Effective mass along ∇x from the ground state's density, in an oblique lattice with plane group p2

In the infinite continuum, H = −∇² + (∇²√ρ)/√ρ has ground state √ρ, where

ρ = 1 + 0.3 C₁ + 0.6 C₂
C₁ = cos x
C₂ = cos(x + y)

The coordinates are the phases of the reciprocal basis vectors, in which ∇² = ∂x² + 0.5∂x∂y + 1.5∂y². For small k along ∇x the lowest band is φ|k|². Bound φ = m/m*, which is also a mean-field condensate's superfluid fraction at this density.

Bounds are rounded outwards (lower ones down, upper ones up). Percentages come from the printed numbers.

For periodic u, the state √ρ exp(iκ(x + u)) has energy κ²J, where J = ⟨ρ|∇(x + u)|²⟩ is a mean over the cell. The best u is exact to order κ², so φ = min J. Term by term, 0.1 ≤ ρ ≤ 1.9, so φ ≥ 0.1. By Cauchy–Schwarz, any conserved current also gives a lower bound. A uniform one gives φ ≥ 1/⟨1/ρ⟩ ≥ 0.66. At fixed x, ρ averages to 1 + 0.3 cos x, so the best u(x) gives the harmonic mean of that, φ ≤ 0.96.

Any u has a residual r = ∇·ρ∇(x + u), and correcting it would lower J by exactly ⟨r (−∇·ρ∇)⁻¹ r⟩. Replacing ρ there by its extremes puts the minimum between J − R/0.1 and J − R/1.9, where R = ⟨r (−∇²)⁻¹ r⟩. These six waves are needed, with −∇²f = tf:

wave | t | mean square
f₁ = sin x | 1 | 1/2
f₂ = sin(x + y) | 3 | 1/2
f₃ = sin y | 1.5 | 1/2
f₄ = sin 2x | 4 | 1/2
f₅ = sin(2x + y) | 6.5 | 1/2
f₆ = sin(2x + 2y) | 12 | 1/2

∇x·∇C₁ = −f₁ and ∇x·∇C₂ = −1.25 f₂. So u = 0 has r = −0.3 f₁ − 0.75 f₂ and R = 0.3²×(1/2)/1 + 0.75²×(1/2)/3 ≈ 0.1388, giving −0.39 ≤ φ ≤ 0.93, which gains nothing from below. Next vary u in f₁ and f₂.

−∇·(C₁∇f₁) = f₄
−∇·(C₂∇f₁) = (1/8) f₃ + (9/8) f₅
−∇·(C₁∇f₂) = (7/8) f₃ + (17/8) f₅
−∇·(C₂∇f₂) = 3 f₆

With coefficients c₁ and c₂, J = 1 + 0.3 c₁ + 0.75 c₂ + 0.5 c₁² + 1.5 c₂². Near its minimum, u = −0.3 f₁ − 0.25 f₂ has J ≈ 0.861 and
r = 0.088125 f₃ + 0.09 f₄ + 0.361875 f₅ + 0.45 f₆.
Then R ≈ 0.0221 (46% from f₅, 38% from f₆, 12% from f₃ and the rest from f₄), so 0.64 ≤ φ ≤ 0.85. The best u has the symmetry of ∇x·∇ρ, and all such waves up to a cutoff give:

symmetrized waves in u | J ≤ | φ ≥ | φ ≤ | width/(1 − φ) | time
4 with t ≤ 3 | 0.86 | 0.65 | 0.85 | 114% | 5 ms
9 with t ≤ 6.5 | 0.85 | 0.72 | 0.84 | 68% | 0.9 ms
20 with t ≤ 15.5 | 0.833 | 0.787 | 0.831 | 25% | 0.6 ms
44 with t ≤ 35.5 | 0.8257 | 0.8191 | 0.8253 | 3.5% | 0.8 ms
97 with t ≤ 73 | 0.8245 | 0.8231 | 0.8245 | 0.80% | 5 ms
214 with t ≤ 163 | 0.824208 | 0.824133 | 0.824204 | 0.040% | 3 ms
447 with t ≤ 341.5 | 0.8241914 | 0.8241897 | 0.8241913 | 0.00091% | 20 ms

So 1.2133105 ≤ m*/m ≤ 1.2133130. Second order in ρ − 1 gives 1 − 0.1388, which is provably too high, by about 21% of 1 − φ. Along ∇y, φ lies in [0.847, 0.848], so that direction is lighter.

Changing the modulation gives:

ρ | second order | certified φ
1 + 0.15 C₁ + 0.3 C₂ | 0.965 | [0.963, 0.964]
1 + 0.6 C₂ | 0.906 | [0.895, 0.896]
1 + 0.3 C₁ | 0.955 | [0.953, 0.954]